Consistent marginals for the spin-(½, 1) XX chain with a field along z

Each cell n ∈ ℤ has spins aₙ and bₙ of lengths ½ and 1 (ħ = 1), and

H = Σₙ [aˣₙbˣₙ + aʸₙbʸₙ + bˣₙaˣₙ₊₁ + bʸₙaʸₙ₊₁ − 0.25 (aᶻₙ + bᶻₙ)].

Bound the ground-state energy per cell, e, by requiring a cluster's density matrix to look translation invariant.

Gaps and percentages come from the printed, rounded numbers, unless stated otherwise.

On the consecutive sites b₁, a₂, b₂, a₃, b₃ (written b₁…b₃), sharing each term equally among its copies gives

K = (1/2) (aˣ₂bˣ₂ + aʸ₂bʸ₂ + aˣ₃bˣ₃ + aʸ₃bʸ₃ + bˣ₁aˣ₂ + bʸ₁aʸ₂ + bˣ₂aˣ₃ + bʸ₂aʸ₃) − (1/8) (aᶻ₂ + aᶻ₃) − (1/12) (bᶻ₁ + bᶻ₂ + bᶻ₃),

whose translates add up to H. The lowest sectors of K begin at −1.203 for total Sᶻ = 0 (26 states), −1.2462 for 1 (22) and −1.189 for 2 (13). So e ≥ −1.2462 (bounds are verified and rounded outwards). Averaged over translations, the true state has the same reduced density matrix (marginal) on b₁a₂b₂ and b₂a₃b₃, and minimizing ⟨K⟩ under that condition raises the bound to −1.2276. To see what matters, each row below requires one more operator to have the same mean on all its copies in the cluster. Each was picked for its gain and simplicity, from up to 13 tried at that step. Any last rows that gained almost nothing are left out.

operator | copies' means in the previous optimal density matrix | e ≥ | part of the full gain so far | lost if only this row is dropped (from unrounded values)
bᶻₙ | 0.38, 0.18, 0.38 | −1.2403 | 32% | 69%
aˣₙbˣₙ + aʸₙbʸₙ | −0.543, −0.612 | −1.2336 | 68% | 1%
(bᶻₙ)² | 0.463, 0.512, 0.438 | −1.2301 | 87% | under 0.1%
bˣₙaˣₙ₊₁ + bʸₙaʸₙ₊₁ | −0.577, −0.560 | −1.2292 | 91% | 1%
bˣₙaˣₙ₊₁(bᶻₙ₊₁)² + bʸₙaʸₙ₊₁(bᶻₙ₊₁)² | −0.280, −0.271 | −1.2287 | 94% | 3%
(bᶻₙ)²aˣₙ₊₁bˣₙ₊₁ + (bᶻₙ)²aʸₙ₊₁bʸₙ₊₁ | −0.265, −0.275 | −1.2282 | 97% | 3%

The multipliers of these conditions add terms that cancel between translates. Rounded, they give the certificate

K′ = 0.54 (aˣ₂bˣ₂ + aʸ₂bʸ₂) + 0.46 (aˣ₃bˣ₃ + aʸ₃bʸ₃) + 0.46 (bˣ₁aˣ₂ + bʸ₁aʸ₂) + 0.54 (bˣ₂aˣ₃ + bʸ₂aʸ₃) − 0.125 aᶻ₂ − 0.125 aᶻ₃ − 0.02 bᶻ₁ − 0.21 bᶻ₂ − 0.02 bᶻ₃ − 0.1 [bˣ₁aˣ₂(bᶻ₂)² + bʸ₁aʸ₂(bᶻ₂)²] + 0.1 [bˣ₂aˣ₃(bᶻ₃)² + bʸ₂aʸ₃(bᶻ₃)²] + 0.1 [(bᶻ₁)²aˣ₂bˣ₂ + (bᶻ₁)²aʸ₂bʸ₂] − 0.1 [(bᶻ₂)²aˣ₃bˣ₃ + (bᶻ₂)²aʸ₃bʸ₃].

The multiplier of (bᶻₙ)² rounds to zero. The lowest sectors of K′ begin at −1.222 for total Sᶻ = 0, −1.2292 for 1 and −1.193 for 2. So e ≥ −1.2292. The last row's −1.2282 uses the multipliers before rounding, and the full −1.2276 uses all the conditions, in separate certificates.

Matrix-product states of bond dimension χ give e ≤ −1.182 (χ = 2), −1.191 (χ = 4) and −1.193 (χ = 8 to 32). The best product state found has −1.039, so the correlation energy is about 0.154. The table's three lower bounds impose no condition, equal means for the terms of H, and equal marginals. The gap from the third to −1.193 is given relative to the correlation energy.

best cluster tried of each length | states | no condition | terms of H | marginals | gap | time
b₁a₂b₂ | 18 | −1.289 | −1.289 | −1.289 | 62% | 0.05 s
a₁…b₂ | 36 | −1.308 | −1.249 | −1.248 | 36% | 0.08 s
b₁…b₃ | 108 | −1.2462 | −1.233 | −1.2276 | 22% | 0.1 s
a₁…b₃ | 216 | −1.252 | −1.221 | −1.218 | 16% | 0.3 s
b₁…b₄ | 648 | −1.22901 | −1.212 | −1.210 | 11% | 2 s

Hence −1.210 ≤ e ≤ −1.193. The lower bound comes from the marginals on b₁…b₄, by a separate certificate that is not printed. On b₁…b₄, operators outside H close 11% of the gap left at −1.212.

uncertified mean | optimum on 5 spins | on 7 | trial state
aˣₙbˣₙ + aʸₙbʸₙ | −0.574 | −0.570 | −0.561
bˣₙaˣₙ₊₁ + bʸₙaʸₙ₊₁ | −0.574 | −0.570 | −0.561
aᶻₙ | 0.030 | 0.027 | 0.027
bᶻₙ | 0.284 | 0.252 | 0.257
(bᶻₙ)² | 0.481 | 0.486 | 0.499
bˣₙaˣₙ₊₁(bᶻₙ₊₁)² + bʸₙaʸₙ₊₁(bᶻₙ₊₁)² | −0.266 | −0.267 | −0.275
(bᶻₙ)²aˣₙ₊₁bˣₙ₊₁ + (bᶻₙ)²aʸₙ₊₁bʸₙ₊₁ | −0.266 | −0.267 | −0.275

The optimum has entropy 0.42 bits on b₁…b₃ but 1.55 on b₁a₂b₂, a drop that no translation-invariant state can have. On b₁…b₄ the drop is 0.67 bits.

With coefficient g on O = aᶻₙ + bᶻₙ, equal marginals within a₁…b₃ and freshly optimized trial states with χ ≤ 16 give:

g | e ≥ | e ≤ | product state | gap | ⟨O⟩ at the optimum | in the trial state
−0.125 | −1.196 | −1.166 | −1.010 | 19% | 0.167 | 0.145
−0.25 | −1.218 | −1.193 | −1.039 | 16% | 0.228 | 0.284
−0.375 | −1.264 | −1.237 | −1.087 | 18% | 0.500 | 0.414
−0.5 | −1.327 | −1.296 | −1.152 | 22% | 0.500 | 0.500
−0.75 | −1.469 | −1.446 | −1.335 | 21% | 0.750 | 0.710